The 5gγ level of an electron and the charges 5 and −2 at R = 15 bohr

An electron in ℝ³ has H = −½Δ − 5/r_A + 2/r_B in atomic units, with A and B fixed 15 apart. In ξ = (r_A+r_B)/15 and η = (r_B−r_A)/15, 5gγ has axial angular momentum m = 4, no node in ξ and no node in η. We enclose the 5gγ eigenvalue E.

Bounds are rounded outwards (lower ones down, upper ones up). Gaps and percentages come from the printed numbers, unless stated otherwise.

At R = 0 the level is the 5g state of charge 3, at −9/50. At large R, 5gγ becomes A's n = 5 parabolic state with n₁ = 0, n₂ = 0, at −1/2. The multipole series −1/2 + 2/R − 24/R³ estimates −0.37378, without proof.

With E = −(2/225)p², 2r_Ar_B(H−E) splits into
X = −∂(ξ²−1)∂ + 16/(ξ²−1) + p²(ξ²−1) − 45ξ on ξ > 1 and Y = −∂(1−η²)∂ + 16/(1−η²) + p²(1−η²) − 105η on |η| < 1.
Let α be X's lowest eigenvalue, and β Y's lowest. Both grow with p, and they cancel at the p of 5gγ. So any p and λ with α ≥ λ ≥ −β prove E ≥ −(2/225)p², and the reverse inequalities prove the reverse.

For a lower bound take p = 6.6 and λ = 9, and put ν = 45/2p = 75/22 and x = 13.2(ξ−1). Expand in Laguerre functions, f = x² e^(−x/2) Σ cₖLₖ⁽⁴⁾(x), whose squared norms go as the binomials C(k+4,4). X is the diagonal 26.4(k+5/2) − ν(ν−1) − 45, plus D†D with D = x d/dx + x/2 − 53/22, minus 105.6/(x+26.4). D†D is a sum of squares that link neighbouring k. The last term is −4 plus more squares, since f²x/(x+26.4) is the minimum of (f−d)² + xd²/26.4 over a second series d with coefficients dₖ. Dropping the squares that reach k ≥ 2 can only lower X − 9. It leaves a diagonal tail ≥ 52.5 and this form, exact in the proof and rounded here:
−0.2128c₀² + 130.9c₁² + (0.4091c₀ + 5c₁)² + 4(c₀ − d₀)² + 20(c₁ − d₁)² + 0.7576(d₀ − d₁)².
Gaussian elimination, here and below on the exact form, gives the pivots 4.76 (d₀), 0.591 (c₀), 20.0 (d₁), 153 (c₁). Each negative one counts an eigenvalue under λ, and with no negative pivot, α ≥ 9.

On series Σ (2l+1)uₗPₗ⁽⁴⁾(η) of associated Legendre functions, Y + 9 has the form Σ C(l+4,8)[(2l+1)(l²+l−96)uₗ² + 105(l+5)(uₗ−uₗ₊₁)² + 43.56(l+5)(l+6)(uₗ−uₗ₊₂)²/(2l+3)]. Dropping the squares that reach l ≥ 12 leaves a tail ≥ 60 and this symmetric 8×8 band matrix:
l | diagonal | to l+1 | to l+2 | pivot
4 | 617.4 | −945 | −356.4 | 617
5 | 7178 | −9450 | −3317 | 5732
6 | 47441 | −51975 | −17250 | 29805
7 | 230147 | −207900 | −65955 | 116292
8 | 905408 | −675675 | −206543 | 394618
9 | 3.047×10⁶ | −1891890 | −560617 | 1.34×10⁶
10 | 7.711×10⁶ | −4729725 | – | 3.59×10⁶
11 | 1.062×10⁷ | – | – | 1.32×10⁶
With no negative pivot, β ≥ −9 and E ≥ −(2/225)(6.6)² ≥ −0.388.

For an upper bound keep every square, but set the coefficients with k ≥ 2 or l ≥ 12 to zero, which can only raise α and β. At p = 6.47, λ = 8 and ν = 2250/647, X − 8 gives
−0.9160c₀² + 124.8c₁² + (0.4776c₀ + 5c₁)² + 5(−0.5224c₁)² + 4(c₀ − d₀)² + 20(c₁ − d₁)² + 0.7728(d₀ − d₁)² + 4.637d₁²,
which is about −0.051 at (d₀, c₀, d₁, c₁) = (3, 4, 0, 0), so α < 8. Y + 8 gives Σ C(l+4,8)[(2l+1)(l²+l−97)uₗ² + 105(l+5)(uₗ−uₗ₊₁)² + 41.8609(l+5)(l+6)(uₗ−uₗ₊₂)²/(2l+3)], which is about −4.8×10⁶ at (u₄, u₅, u₆, u₇, u₈, u₉, u₁₀, u₁₁) = (500, 278, 135, 59, 23, 8, 3, 1). So β < −8 and E < −0.372.

Keeping N Laguerre and L Legendre terms, and tuning p, gives these bounds on E. The spreads are the distances between the two bounds on α, and on β, at the true p.
N | L | α spread | β spread | lower | upper | gap/(−E) | time
0 | 0 | – | – | −1.63 | none | – | 6 ms
2 | 2 | 0.002 | 105 | −1.39 | −0.21 | 315% | 10 ms
2 | 4 | 0.002 | 54 | −0.953 | −0.325 | 168% | 10 ms
2 | 6 | 0.002 | 19 | −0.555 | −0.366 | 50% | 10 ms
2 | 8 | 0.002 | 1 | −0.3814 | −0.3739 | 2.0% | 10 ms
2 | 10 | 0.002 | 0.02 | −0.37458 | −0.37442 | 0.043% | 20 ms
2 | 12 | 0.002 | 0.0002 | −0.374451 | −0.374438 | 0.0035% | 20 ms
3 | 14 | 2×10⁻⁵ | 2×10⁻⁶ | −0.37443932 | −0.37443921 | 2.9×10⁻⁵% | 20 ms
4 | 14 | 3×10⁻⁷ | 2×10⁻⁶ | −0.374439229 | −0.374439216 | 3.5×10⁻⁶% | 10 ms
The first row, with no squares, solves 10p + 22.5/p − 506.25/p² = 134. With long cuts but one whole group of squares omitted, the bound is −0.606 without 105(1−η) (62% too low), −0.604 without p²(1−η²) (61% too low), −0.3785 without the differences of the dₖ (1.1% too low) and −0.3757 without D†D (0.34% too low). The estimate −0.37378 was 0.18% too high.

Uncertified, the eigenfunctions of X and Y for 5gγ have ⟨ξ⟩ = 1.394, ⟨ξ²⟩ = 1.975, ⟨η⟩ = 0.724 and ⟨η²⟩ = 0.539. So ⟨1/r_A⟩ = (2/15)(1.394 + 0.724)/(1.975 − 0.539) = 0.197, ⟨1/r_B⟩ = (2/15)(1.394 − 0.724)/(1.975 − 0.539) = 0.0622. Their unrounded values give ⟨−½Δ⟩ = 0.485 and, by the virial theorem, dE/dR = −0.0074.

Changing the number of η nodes from 0, cuts that reach a gap of 0.01% before rounding give:
level | ξ, η nodes | p | N | L | E
5gγ | 0, 0 | 6.5 | 2 | 11 | [−0.37447, −0.37443]
6hγ | 0, 1 | 5.0 | 3 | 12 | [−0.21846, −0.21844]
7iγ | 0, 2 | 3.8 | 3 | 13 | [−0.12908, −0.12906]
8kγ | 0, 3 | 3.0 | 5 | 13 | [−0.081378, −0.081375]
9lγ | 0, 4 | 2.5 | 6 | 14 | [−0.057414, −0.057412]